Orientation of FBO in 60 kV/cm and 100 GW/cm²

Treat FBO as a rigid linear rotor with B = 9.33 GHz. A static field of 60 kV/cm acts on its dipole of 2.15 D, and a nonresonant laser of 100 GW/cm², polarized along that field, acts on its polarizability anisotropy of 1.1 Å³ (B3LYP/def2-TZVPPD). The coupling is 0.5034 GHz per D·kV/cm and 0.3163 GHz per Å³·GW/cm². In units of B, rounded, with constants dropped and nuclear spin ignored,

H = J² − 6.96 cos θ − 3.73 cos²θ,

where θ is the angle between axis and field. The angular momentum J has projection M = 1 on the field. Bound the lowest energy E in this sector, and its ⟨cos θ⟩. All claims are about this model, not about experiment.

Bounds, including derived ones and the tabulated min U and max U, are rounded outwards (lower ones down, upper ones up). Slacks come from the printed numbers.

Put c = cos θ and write the state's θ dependence as (1 − c²)^(1/2)f(c). Then H takes f to −(1 − c²)f″ + 4cf′ + (2 − 6.96c − 3.73c²)f. Dropping the derivatives gives E ≥ −8.69, from c = 1. The field-free state f = 1 has ⟨c⟩ = 0 and ⟨c²⟩ = 0.2, so E ≤ 1.254.

For f = exp(∫W dc) the local energy is

U = 2 − 6.96c − 3.73c² + 4cW − (1 − c²)(W′ + W²),

and Barta's inequalities put E between its least and greatest values on [−1, 1]. The least is concave in W, so finding a good polynomial W is a convex problem.

W = 1.74 gives U = −1.0276 − 0.7024c², with minima −1.730 at c = ±1.

W = 1.753 + 0.11c gives U ≈ −1.18301 − 0.33366c − 0.11909c² + 0.38566c³ + 0.0121c⁴, with minima −1.3420 at c = −1 and −1.3422 at c = 0.64.

W = 1.78066 + 0.1056c − 0.0407c² gives U ≈ −1.27635 − 0.132035c + 0.102544c² + 0.140471c³ − 0.135451c⁴ − 0.008596c⁵ + 0.001656c⁶, with minima −1.30744 at c = −1, −1.30796 at c = 0.47 and −1.30776 at c = 1.

In the table, Ritz's upper bound uses a polynomial f of one degree more than W. Degree 25 gives E ≤ −1.30027779, which is 2.55 below the field-free state's energy. Slack is the distance from min U up to that bound, relative to 2.55. The moments are those of the dual optimum, an uncertified distribution on the lowest points of U.

degree of W | min U | slack | max U | Ritz | ⟨c⟩ | ⟨c²⟩ | time
0 | −1.73 | 17% | −1.02 | −0.66 | 0.000 | 1.000 | 40 ms
1 | −1.343 | 1.7% | −1.09 | −1.208 | 0.499 | 0.453 | 40 ms
2 | −1.3080 | 0.30% | −1.207 | −1.2930 | 0.542 | 0.405 | 70 ms
3 | −1.30116 | 0.035% | −1.272 | −1.29992 | 0.551 | 0.395 | 90 ms
5 | −1.300293 | 0.00060% | −1.2988 | −1.30027754 | 0.551 | 0.394 | 100 ms
7 | −1.30027785 | 2.4×10⁻⁶% | −1.29996 | −1.30027779 | 0.551 | 0.394 | 300 ms

The state of degree 25 has ⟨c⟩ = 0.551 and ⟨c²⟩ = 0.394. Altogether −1.30027785 ≤ E ≤ −1.30027779, or about −12.13 GHz for FBO. Barta's lower bound is closer than Ritz's upper one at degree 0 and 1. The constant W = 6.96/4 would make U flat, and the bound exact, if the cos²θ coupling were W² ≈ 3.03 in place of 3.73.

E is concave in the coupling x = 6.96 of cos θ, with slope −⟨cos θ⟩. Lower bounds on either side (each from its own W), with the Ritz bound at x (rounded up), therefore enclose the slope. W of degree 0 gives E ≥ −1.9 at x = −3.04 and E ≥ −7.9 at 16.96, so (−1.9 + 1.3)/10 ≤ ⟨cos θ⟩ ≤ (−1.3 + 7.9)/10, or −0.06 ≤ ⟨cos θ⟩ ≤ 0.66. W of degree 1 gives E ≥ −0.86 at x = 5.96 and E ≥ −1.87 at 7.96, so (−0.86 + 1.3)/1 ≤ ⟨cos θ⟩ ≤ (−1.3 + 1.87)/1, or 0.44 ≤ ⟨cos θ⟩ ≤ 0.57. W of degree 7 gives E ≥ −1.2947643 at x = 6.95 and E ≥ −1.3057943 at 6.97, so (−1.2947643 + 1.3002777)/0.01 ≤ ⟨cos θ⟩ ≤ (−1.3002777 + 1.3057943)/0.01, or 0.55134 ≤ ⟨cos θ⟩ ≤ 0.55166. The mean dipole of FBO along the field is between 1.18538 and 1.18607 D.

Gaps and ratios use the printed bounds unless stated. Intermediate decimals and uncertified values are each rounded from full precision. The final lower bound is the table's at degree 7.